Frustrating spins 2 on a fan of 3 triangles

All 5 sites have spin s = 2. H = Σ J Sᵢ·Sⱼ over 7 bonds:
J = 1 on 1–5, 2–5, 3–5, 4–5
J = −1 on 1–2, 3–4
J = x on 2–3
As x rises from 0, bound the first point x* at which the ground state's total spin changes.

Bounds are rounded outwards (lower ones down, upper ones up), and the intercepts and slopes of the states' lines are rounded up. Percentages come from the printed bounds.

Write H = A + xB. For x ≤ 0, Lieb–Mattis applies to the sublattices {1,2,3,4} and {5}, of spins 4×2 = 8 and 2, so S = 6. Let E be the lowest energy with S = 6, and F that of the other 10 sectors. Certified diagonalization (<0.1 s) gives, at x = 0:
S | multiplets | energy ≥ | slope ⟨B⟩ ≤
2 | 65 | −18.001 | −2.499
3 | 70 | −20.001 | −1.249
4 | 64 | −22.001 | 0.251
5 | 51 | −24.001 | 2.001
6 | 35 | −26.001 | 4.001
7 | 20 | −19.001 | 4.001
8 | 10 | −11.001 | 4.001
9 | 4 | −2.001 | 4.001
The 3 sectors left out have energy ≥ −16.001.

Split B into solvable pieces:
  S₂·S₃ ≥ −2×(2 + 1) = −6
So B ≥ −6. By Weyl, F ≥ −24.001 − 6x while E's state at x = 0 gives E ≤ −25.999 + 4.001x, so x* ≥ 1.998/10.001 ≥ 0.199.

E and F are concave, so they lie above their chords and below their states' lines ⟨A⟩ + x⟨B⟩. The spin holds while one of E's lines is under F's chords, and has changed once one of F's lines is under E's chords. A coarse scan first finds the spin changed at x = 1, so start there.
x = 1: E ≥ −22.001 with line −25.999 + 4.001x, and F ≥ −22.908 (S = 4) with line −21.127 − 1.779x.
  −25.999 + 4.001x minus F's chord is −1.998 at 0 and 0.91 at 1, so x* ≥ 1×1.998/2.908 ≥ 0.68.
  −21.127 − 1.779x minus E's chord is 4.874 at 0 and −0.905 at 1, so x* ≤ 1×4.874/5.779 ≤ 0.85.
x = 0.8: E ≥ −22.801 with line −25.999 + 4.001x, and F ≥ −22.962 (S = 5) with line −23.561 + 0.751x.
  −25.999 + 4.001x minus F's chord is −1.998 at 0 and 0.1638 at 0.8, so x* ≥ 0.8×1.998/2.1618 ≥ 0.739.
  −23.561 + 0.751x minus E's chord is 2.44 at 0 and −0.1592 at 0.8, so x* ≤ 0.8×2.44/2.5992 ≤ 0.752.
x = 0.745: E ≥ −23.0201 with line −25.9999 + 4.0001x, and F ≥ −23.0041 (S = 5) with line −23.6038 + 0.8052x.
  [0, 0.745] is safe: at worst, at 0.745, −23.019 < −23.005.
  −25.9999 + 4.0001x minus F's chord is −0.0157255 at 0.745 and 0.16218 at 0.8, so x* ≥ 0.745 + 0.055×0.0157255/0.1779055 ≥ 0.7498.
  −23.6038 + 0.8052x minus E's chord is 0.016174 at 0.745 and −0.15864 at 0.8, so x* ≤ 0.745 + 0.055×0.016174/0.174814 ≤ 0.7501.

So 0.7498 ≤ x* ≤ 0.7501. The width is 0.040% of the lower end, and Weyl's bound reached 27% of that end. To first order in x, S = 5 would cross at (−24.001 + 26.001)/(4.001 − 2.001) ≈ 1.00. Classical spins start to cant near 0.750. Further diagonalization finds a ground state with S = 5 at x = 0.752; S = 4 at x = 1; S = 3 at x = 1.5 and 2; S = 2 at x = 3, 5 and 10.